Ising model on the bcc lattice, with J₁, J₂, J₃, J₄, J₆ and J₇

The infinite bcc lattice consists of the integer points (x, y, z) with all three coordinates even or all odd, with metric R² = x² + y² + z². Each site has a spin σ = ±1, and H = Σ J σᵢσⱼ, counting each pair once, with couplings labelled by symmetry class.

class | R² | example | pairs per site
1 | 3 | (0,0,0) to (1,1,1) | 4
2 | 4 | (0,0,0) to (2,0,0) | 3
3 | 8 | (0,0,0) to (2,2,0) | 6
4 | 11 | (0,0,0) to (3,1,1) | 12
6 | 16 | (0,0,0) to (4,0,0) | 3
7 | 19 | (0,0,0) to (3,3,1) | 12

Bound the ground-state energy per site, E₀, for (J₁, J₂, J₃, J₄, J₆, J₇) = (−5, 1, 1, 2, −1, 1) and (12, 13, 6, −11, −6, 1).

With spatial averages C = ⟨σᵢσⱼ⟩, the energy per site is E = 4J₁C₁ + 3J₂C₂ + 6J₃C₃ + 12J₄C₄ + 3J₆C₆ + 12J₇C₇. An inequality that holds in every state of a small cluster can be averaged over all the cluster's symmetry images. That makes it a linear constraint on these moments in any configuration, periodic or not. Below, a, b, c, … are the values on a cluster's sites, in order, and brackets give the classes of their pairs. Each step adds a constraint that the last optimum violates, and minimizes E again. The steps were picked from a wider search, with the final certificate known.

For (−5, 1, 1, 2, −1, 1), E = −20C₁ + 3C₂ + 6C₃ + 24C₄ − 3C₆ + 12C₇. Term by term, E ≥ −68 at the moments (C₁, C₂, C₃, C₄, C₆, C₇) = (1, −1, −1, −1, 1, −1).
On the triangle a (0,0,0), b (4,0,0), c (1,1,1) [ac in class 1; bc in 4; ab in 6], ⟨(b+c−a)²⟩ = 3 − 2C₁ + 2C₄ − 2C₆ ≥ 1, as the sum is odd, so L₁ = 1 − C₁ + C₄ − C₆ ≥ 0. It was −2 at the last optimum; now linear programming gives E ≥ −62 at (1, −1, −1, −1, −1, −1).
On the 5-site cluster a (0,0,0), b (2,0,0), c (0,2,0), d (−1,1,1), e (3,1,1) [ad, be, cd in 1; ab, ac in 2; bc in 3; ae, bd, ce in 4; de in 6], ⟨(a−b+c−d+e)²⟩ = 5 − 6C₁ − 2C₃ + 6C₄ − 2C₆ ≥ 1, so L₂ = 2 − 3C₁ − C₃ + 3C₄ − C₆ ≥ 0. It was −2; now E ≥ −146/3 at (1/3, −1, −1, −1, −1, −1).
On a (0,0,0), b (2,0,0), c (0,2,0), d (1,1,1), e (3,3,1), f (0,0,2), g (3,1,3), k (1,3,3) [ad, bd, cd, df in 1; ab, ac, af in 2; bc, bf, cf, de, dg, dk, eg, ek, gk in 3; be, bg, ce, ck, fg, fk in 4; ae, ag, ak, bk, cg, ef in 7], ⟨(a+b+c−2d+e+f+g+k)²⟩ = 11 − 16C₁ + 6C₂ + 12C₄ + 12C₇ ≥ 1, so L₃ = 5 − 8C₁ + 3C₂ + 6C₄ + 6C₇ ≥ 0. It was −38/3; now E ≥ −31 at (0, 1, −1, −1, 0, −1/3).
On (−2,0,0), (0,0,0), (1,1,1) [bc in 1; ab in 2; ac in 4], (a−b+c)² ≥ 1 gives L₄ = 1 − C₁ − C₂ + C₄ ≥ 0. It was −1; now E ≥ −322/11 at (−7/11, 7/11, −1, −1, 7/11, −1).
On a (2,0,0), b (0,2,0), c (1,1,1), d (3,3,1), e (0,0,2), f (3,1,3), g (1,3,3), add these lines, whose means follow the arrows:
  −(ac + bc + ce) → −3C₁
  ab + ae + be + df + dg + fg − (cd + cf + cg) → 3C₃
  ad + af + bd + bg + ef + eg → 6C₄
  ag + bf + de → 3C₇
Over 2⁷ states the least sum is −3, so L₅ = 1 − C₁ + C₃ + 2C₄ + C₇ ≥ 0. It was −26/11; now E ≥ −17 at (1, −1, −1, 0, 0, 1).
On a (1,1,−1), b (0,−2,0), c (−2,0,0), d (0,0,0), e (2,0,0), f (0,2,0), g (1,1,1), add:
  −(ad + ae + af + dg + eg + fg) → −6C₁
  ag + de + df − (bd + cd) → C₂
  bc + ef − (be + cf) → 0, in class 3
  ab + ac + bg + cg → 4C₄
  −(bf + ce) → −2C₆
Over 2⁷ states the least sum is −3, so L₆ = 3 − 6C₁ + C₂ + 4C₄ − 2C₆ ≥ 0. It was −4; now E ≥ −46/3 at (1/3, 5/9, 1/9, −1/9, 5/9, −5/9).
The certificate is E + 46/3 = (13/9)L₁ + (2/3)L₂ + (8/9)L₃ + (1/9)L₄ + (20/3)L₅ + (4/9)L₆, in which no term is negative. From above, a search of periodic cells suggests σ = −1 only where z ≡ 0, 1, 2 mod 6 (6-site cell). Per cell 8 of 24, 4 of 18, 16 of 36, 40 of 72, 4 of 18 and 56 of 72 pairs are antiparallel, which matches the optimum, so E₀ = −46/3.
Relative to the ordering energy (a uniformly random configuration’s energy minus this one’s), 46/3, the gap went 343%, 304%, 217%, 102%, 91%, 11%, 0, and dropping one constraint reopens it to 2.8% (L₁), 7.0% (L₂), 42% (L₃), 0.33% (L₄), 91% (L₅) or 11% (L₆). The simpler choice of σ = −1 only where x − z ≡ 0, 2 mod 8 (4-site cell) has moments (1/2, 1/3, 0, −1/6, −1/3, −1/6), so the certificate's nonzero terms are L₁ = 2/3, L₂ = 1/3 and L₆ = 1/3, and it lies (13/9)·(2/3) + (2/3)·(1/3) + (4/9)·(1/3) = 4/3 above the lower bound.

For (12, 13, 6, −11, −6, 1), E = 48C₁ + 39C₂ + 36C₃ − 132C₄ − 18C₆ + 12C₇. With L₁ to L₆, E ≥ −285 at (−1, −1, −1, 1, 1, −1).
On a (1,1,−1), b (0,0,0), c (2,0,0), d (0,2,0), e (2,2,0), f (1,1,1), g (1,1,3) [ab, ac, ad, ae, bf, cf, df, ef in 1; af, bc, bd, ce, de, fg in 2; be, cd in 3; bg, cg, dg, eg in 4; ag in 6], ⟨(a+b+c+d+e+f−g)²⟩ = 7 + 16C₁ + 8C₂ + 4C₃ − 8C₄ − 2C₆ ≥ 1, so L₇ = 3 + 8C₁ + 4C₂ + 2C₃ − 4C₄ − C₆ ≥ 0. It was −16; now E ≥ −353/2 at (3/4, −1/2, −1, 1, 1, −7/12).
On a (0,0,0), b (2,0,0), c (0,2,0), d (−1,−1,1), e (1,−1,1), f (−1,1,1), g (3,1,1), k (1,3,1), l (0,0,2), m (2,0,2), o (0,2,2), add:
  ad + dl → 2C₁
  al + bm + co + de + df → 5C₂
  eg + fk + gk → 3C₃
  −(ag + ak + bd + bf + bk + cd + ce + cg + dm + do + eo + fm + gl + go + kl + km) → −16C₄
Over 2¹¹ states the least sum is −6, so L₈ = 6 + 2C₁ + 5C₂ + 3C₃ − 16C₄ ≥ 0. It was −14; now E ≥ −507/5 at (−4/15, 1, −1, 7/15, 1, −1).
On a (0,0,−2), b (1,−1,−1), c (−1,1,−1), d (1,1,−1), e (0,−2,0), f (−2,0,0), g (2,0,0), k (0,2,0), l (2,2,0), m (−1,−1,1), o (1,−1,1), p (−1,1,1), r (1,1,1), s (0,0,2), t (2,0,2), u (0,2,2), add:
  lr + rt + ru → 3C₁
  bd + bo + cd + cp + gl + gt + kl + ku + mo + mp + st + su → 12C₂
  ae + af + ag + ak + bc + bm + cm + ef + eg + es + fk + fs + lt + lu + tu → 15C₃
  −(am + ao + ap + ar + bf + bk + bl + bs + bt + ce + cg + cl + cs + cu + de + df + dt + du + ep + er + fo + fr + gm + km + lo + lp + mt + mu + ou + pt) − 2(ds + gp + ko) → −36C₄
  −(bu + ct + lm) → −3C₇
Over 2¹⁶ states the least sum is −13, so L₉ = 13 + 3C₁ + 12C₂ + 15C₃ − 36C₄ − 3C₇ ≥ 0. It was −23/5; now E ≥ −8343/85 at (−91/255, 1, −39/85, 142/255, 1, −1).
On a (0,0,−2), b (2,0,−2), c (−1,−1,−1), d (3,−1,−1), e (−1,1,−1), f (3,1,−1), g (0,−2,0), k (2,−2,0), l (0,0,0), m (2,0,0), o (0,2,0), p (2,2,0), r (−1,−1,1), s (3,−1,1), t (−1,1,1), u (3,1,1), v (0,0,2), w (2,0,2), add:
  ac + ae + bd + bf + cg + cl + dk + dm + el + eo + fm + fp + gr + ks + lr + lt + ms + mu + ot + pu + rv + sw + tv + uw → 24C₁
  ce + cr + df + ds + et + fu + rt + su − 2(ab + gk + op + vw) → 0, in class 2
  −(ad + af + ar + at + bc + be + bs + bu + ck + cm + co + cv + dg + dl + dp + dw + eg + em + ep + ev + fk + fl + fo + fw + gs + gt + kr + ku + ls + lu + mr + mt + or + ou + ps + pt + rw + sv + tw + uv) → −40C₄
  −2(av + bw + cd + ef + go + kp + rs + tu) → −16C₆
  as + au + br + bt + cp + cw + do + dv + ek + ew + fg + fv + gu + kt + os + pr → 16C₇
  2(aw + bv + gp + ko) − (cf + cs + de + dr + eu + ft + ru + st) → 0, in a further class 8, with R² = 20
Over 2¹⁸ states the least sum is −16, so L₁₀ = 2 + 3C₁ − 5C₄ − 2C₆ + 2C₇ ≥ 0. It was −1493/255; now E ≥ −981743/17589 at (1213/5863, −47005/52767, 4639/52767, 7333/52767, 12521/17589, −1019/4059).
On a (1,−1,−1), b (−1,1,−1), c (1,1,−1), d (0,0,0), e (2,0,0), f (0,2,0), g (2,2,0), k (−1,−1,1), l (1,−1,1), m (−1,1,1), o (0,0,2), p (2,0,2), r (0,2,2), s (2,2,2), add:
  7(cd + dl + dm) + ad + bd + dk − (ae + bf + ko) − 2(ce + cf + el + fm + lo + mo) − 9(cg + lp + mr) → −18C₁
  14(gs + ps + rs) + 2(ac + al + bc + bm + eg + ep + fg + fr + kl + km + op + or) − (de + df + do) → 63C₂
  9(cl + cm + gp + gr + lm + pr) + 2(es + fs + os) + ab + ak + bk + ef + eo + fo − 7(dg + dp + dr) → 45C₃
  −(af + ao + be + bo + ek + fk) − 2(ag + ap + bg + br + co + em + fl + kp + kr) − 9(cp + cr + gl + gm + lr + mp) − 14(cs + ls + ms) → −120C₄
  −2(ar + as + bp + bs + gk + ks) → −12C₇
  2(am + bl + ck + er + fp + go) − 12ds → 0, in a further class 5, with R² = 12
Over 2¹⁴ states the least sum is −42, so L₁₁ = 14 − 6C₁ + 21C₂ + 15C₃ − 40C₄ − 4C₇ ≥ 0. It was −44056/4797; now E ≥ −102759/1855 at (−827/5565, −29/105, −1697/5565, 79/371, −1401/1855, −1).
On a (0,0,−2), b (1,−1,−1), c (−1,1,−1), d (1,1,−1), e (0,−2,0), f (−2,0,0), g (2,0,0), k (0,2,0), l (2,2,0), m (−1,−1,1), o (1,−1,1), p (−1,1,1), r (3,1,1), s (1,3,1), t (0,0,2), u (2,0,2), v (0,2,2), w (1,1,3), add:
  ad + eo + fp + gr + ks + tw − (ab + ac + be + cf + em + fm + lr + ls + ru + sv + uw + vw) → −6C₁
  3(bd + bo + cd + cp + gl + gu + kl + kv + mo + mp + tu + tv) → 36C₂
  2(ag + ak + dr + ds + eg + et + fk + ft + or + ow + ps + pw) + ae + af + bc + bm + cm + ef + lu + lv + rs + rw + sw + uv → 36C₃
  −2(ao + ap + bl + bu + cl + cv + de + df + ep + fo + gs + gw + kr + kw + mu + mv + rt + st) − 3(bk + bt + cg + ct + du + dv + gm + km + lo + lp + ov + pu) − 4(am + bf + ce + lw + rv + su) − 6(dt + gp + ko) → −114C₄
  −(at + dw + ek + fg + os + pr) → −6C₆
  2(ar + as + er + ew + fs + fw) → 12C₇
Over 2¹⁸ states the least sum is −42, so L₁₂ = 7 − C₁ + 6C₂ + 6C₃ − 19C₄ − C₆ + 2C₇ ≥ 0. It was −9064/5565; now E ≥ −21941/409 at (−197/1227, −349/2045, −59/1227, 359/1227, −1433/6135, −1603/6135).
The certificate is E + 21941/409 = (2247/818)L₇ + (1365/1636)L₈ + (581/409)L₉ + (5799/818)L₁₀ + (27/1636)L₁₁ + (879/818)L₁₂. Take σ = −1 only at (−1,−1,−1), (3,−1,−1), (−1,1,−1), (−1,3,−1), (0,0,0), (2,2,0), (4,2,0), (1,−1,1), (3,−1,1), (1,1,1), (1,3,1), (4,0,2), (4,2,2), (0,4,2), (4,4,2), (−1,1,3), (1,1,3), (3,3,3), (2,0,4), (2,2,4), (0,4,4), (2,4,4), with periods (6,0,0), (0,6,0), (0,0,6) (54-site cell). Per cell 128 of 216, 84 of 162, 180 of 324, 240 of 648, 84 of 162 and 336 of 648 pairs are antiparallel, and the moments are (−5/27, −1/27, −1/9, 7/27, −1/27, −1/27), so −21941/409 ≤ E₀ ≤ −145/3. The gap, (2247/818)·(4/27) + (1365/1636)·(26/27) + (581/409)·(10/9) + (5799/818)·(4/27) + (27/1636)·(22/9) + (879/818)·(4/3) = 6518/1227, comes from L₇ = 4/27, L₈ = 26/27, L₉ = 10/9, L₁₀ = 4/27, L₁₁ = 22/9 and L₁₂ = 4/3. The search did not close it.
Relative to the ordering energy, 145/3, the gap went 490%, 265%, 110%, 103%, 15%, 15%, 11%, and dropping one constraint widens it to 54% (L₇), 15% (L₈), 41% (L₉), 91% (L₁₀) or 15% (L₁₂). Dropping another loses only 0.25% (L₁₁) of that energy. The simpler choice of σ = −1 only where 2x − y + 5z ≡ 0, 2, 4, 6 mod 16 (8-site cell) has moments (−1/4, 0, −1/6, 1/4, −1/3, −1/12), so the certificate's nonzero terms are L₈ = 1, L₉ = 1, L₁₀ = 1/2, L₁₁ = 10/3 and L₁₂ = 5/3, and it lies (1365/1636)·1 + (581/409)·1 + (5799/818)·(1/2) + (27/1636)·(10/3) + (879/818)·(5/3) = 3127/409 above the lower bound.

The searches whose results were kept took 2 s.